The order of the low levels of LiHe₂H⁶⁺ (60° rhombus, R = 1.25 bohr)

Two electrons move in the continuum around fixed nuclei: Li, He(1), H and He(2) go round a rhombus of side R, whose angle at Li is 60°, where R = 1.25. In atomic units Ĥ = h₁ + h₂ + 1/r₁₂, with h = −∇²/2 − 3/r_Li − 2/r_He(1) − 1/r_H − 2/r_He(2). Energies omit the nuclear repulsion, 2·2/1.25 + 4/1.25 + 2·6/1.25 + 3/2.165 ≈ 17.386. The point group is C2v, with Li at (0, 0, 0.81), He(1) at (0, 0.63, −0.27), H at (0, 0, −1.35) and He(2) at (0, −0.63, −0.27). Levels are numbered 1¹A₁, 2¹A₁, … in each sector. How much of their order can be proved?

Bounds are rounded outwards (lower ones down, upper ones up). Gaps come from the printed numbers.

The states of h below −1.6 are counted by the eigenvalues above 1 of its Birman–Schwinger kernel. Expanding that in 2024 Sturmians, with a bound on the rest, shows that eigenvalue number 29 is at most 0.962, so there are only 28: 12×a₁ + 7×b₂ + 6×b₁ + 3×a₂. Gaussian orbitals |i⟩ approximate those, and 2×b₁ + 5×a₁ + 3×b₂ + a₂ more allow for correlation. Bounds on their residuals prove h ≥ Σ eᵢ|i⟩⟨i| − 1.6(1 − P), where P projects on all 39. These are the main ones used below, with their radius about the centre of charge, their mean inverse distance from each kind of centre (which shows where they sit) and their e:

orbital | √⟨r²⟩ | ⟨1/r_Li⟩ | ⟨1/r_He(1)⟩ | ⟨1/r_H⟩ | e
1a₁ | 0.865 | 2.55 | 1.01 | 0.55 | −8.452
2a₁ | 0.940 | 1.43 | 1.39 | 0.84 | −6.716
1b₂ | 1.01 | 0.83 | 1.57 | 0.72 | −5.811
1b₁ | 1.24 | 0.90 | 0.85 | 0.60 | −4.449
3a₁ | 1.5 | 0.74 | 0.87 | 1.44 | −4.139
4a₁ | 1.7 | 0.84 | 0.69 | 0.48 | −3.606
2b₂ | 1.5 | 0.93 | 0.80 | 0.56 | −3.537
2b₁ | 1.7 | 0.75 | 0.67 | 0.64 | −3.146

Without repulsion a configuration has its bare energy, the sum of its e. A state with an electron outside P is only known to lie above −8.452 − 1.6 = −10.052, a ceiling on every bound from these orbitals. Bazley's projection restores part of the repulsion: by Cauchy–Schwarz, 1/r₁₂ is at least the operator that is (Q r₁₂ Q)⁻¹ on a set Q of configurations and 0 elsewhere, so that replacement lowers every level. Here Q holds all 1521 products, and the true Ĥ in the same space gives upper bounds (36 s). Each gap is relative to the level's distance below the one-electron ion at −8.447.

level | leading configuration (uncertified) | its bare energy | lower | upper | gap
1¹A₁ | (1a₁)² 93% | −8.452 − 8.452 = −16.904 | −15.571 | −15.492 | 1.1%
1³A₁ | 1a₁ 2a₁ over 99% | −8.452 − 6.716 = −15.168 | −14.380 | −14.362 | 0.30%
2¹A₁ | 1a₁ 2a₁ 91% | −8.452 − 6.716 = −15.168 | −13.896 | −13.772 | 2.3%
1³B₂ | 1a₁ 1b₂ over 99% | −8.452 − 5.811 = −14.263 | −13.479 | −13.463 | 0.32%
1¹B₂ | 1a₁ 1b₂ 97% | −8.452 − 5.811 = −14.263 | −13.336 | −13.299 | 0.76%
3¹A₁ | (2a₁)² 92% | −6.716 − 6.716 = −13.432 | −12.443 | −12.388 | 1.4%
1³B₁ | 1a₁ 1b₁ 98% | −8.452 − 4.449 = −12.901 | −12.134 | −12.114 | 0.55%
1¹B₁ | 1a₁ 1b₁ 96% | −8.452 − 4.449 = −12.901 | −12.032 | −11.991 | 1.2%
2³A₁ | 1a₁ 3a₁ 98% | −8.452 − 4.139 = −12.591 | −11.970 | −11.951 | 0.54%
4¹A₁ | 1a₁ 3a₁ 90% | −8.452 − 4.139 = −12.591 | −11.879 | −11.825 | 1.6%
2³B₂ | 2a₁ 1b₂ 99% | −6.716 − 5.811 = −12.527 | −11.764 | −11.748 | 0.48%
2¹B₂ | 2a₁ 1b₂ 74% | −6.716 − 5.811 = −12.527 | −11.449 | −11.381 | 2.3%
3³A₁ | 1a₁ 4a₁ 98% | −8.452 − 3.606 = −12.058 | −11.404 | −11.388 | 0.54%
5¹A₁ | 1a₁ 4a₁ 93% | −8.452 − 3.606 = −12.058 | −11.335 | −11.297 | 1.3%
3³B₂ | 1a₁ 2b₂ 97% | −8.452 − 3.537 = −11.989 | −11.249 | −11.222 | 0.97%
3¹B₂ | 1a₁ 2b₂ 75% | −8.452 − 3.537 = −11.989 | −11.139 | −11.067 | 2.7%
2³B₁ | 1a₁ 2b₁ 95% | −8.452 − 3.146 = −11.598 | −10.971 | −10.944 | 1.1%
2¹B₁ | 1a₁ 2b₁ 90% | −8.452 − 3.146 = −11.598 | −10.947 | −10.907 | 1.6%

The same calculation puts every other level at −10.875 or above, so exactly 10·1 + 8·3 = 34 states lie lower, counting each level's spin and spatial degeneracy. The proved order is 1¹A₁ < 1³A₁ < 2¹A₁ < 1³B₂ < 1¹B₂ < 3¹A₁ < 1³B₁ < 1¹B₁ < 2³A₁ < 4¹A₁ < 2³B₂ < {2¹B₂, 3³A₁} < 5¹A₁ < 3³B₂ < 3¹B₂ < {2³B₁, 2¹B₁}, with overlapping enclosures in braces.

Separate Temple–Lehmann bounds with correlated Gaussians narrow 1¹A₁ to [−15.4980341, −15.4979430], 1³A₁ to [−14.3634797, −14.3634120] and 1³B₂ to [−13.464593, −13.464444].

Where one configuration makes up at least half of both a triplet and a singlet of the same symmetry, the best of these enclosures test Hund's rule. The means are those of the pure configuration in each spin:

configuration | levels | ⟨r₁₂⟩ | ⟨1/r₁₂⟩ | singlet − triplet | lower level
1a₁ 2a₁ | 1³A₁, 2¹A₁ | 1.38, 1.02 | 0.814, 1.41 | [0.4674120, 0.5914797] | triplet
1a₁ 1b₂ | 1³B₂, 1¹B₂ | 1.39, 1.22 | 0.810, 1.04 | [0.128444, 0.165593] | triplet
1a₁ 1b₁ | 1³B₁, 1¹B₁ | 1.43, 1.29 | 0.812, 0.986 | [0.082, 0.143] | triplet
1a₁ 3a₁ | 2³A₁, 4¹A₁ | 1.82, 1.79 | 0.657, 0.779 | [0.072, 0.145] | triplet
2a₁ 1b₂ | 2³B₂, 2¹B₂ | 1.43, 1.10 | 0.792, 1.27 | [0.299, 0.383] | triplet
1a₁ 4a₁ | 3³A₁, 5¹A₁ | 1.67, 1.63 | 0.695, 0.825 | [0.053, 0.107] | triplet
1a₁ 2b₂ | 3³B₂, 3¹B₂ | 1.50, 1.44 | 0.795, 0.929 | [0.083, 0.182] | triplet
1a₁ 2b₁ | 2³B₁, 2¹B₁ | 1.76, 1.74 | 0.681, 0.752 | [−0.003, 0.064] | undecided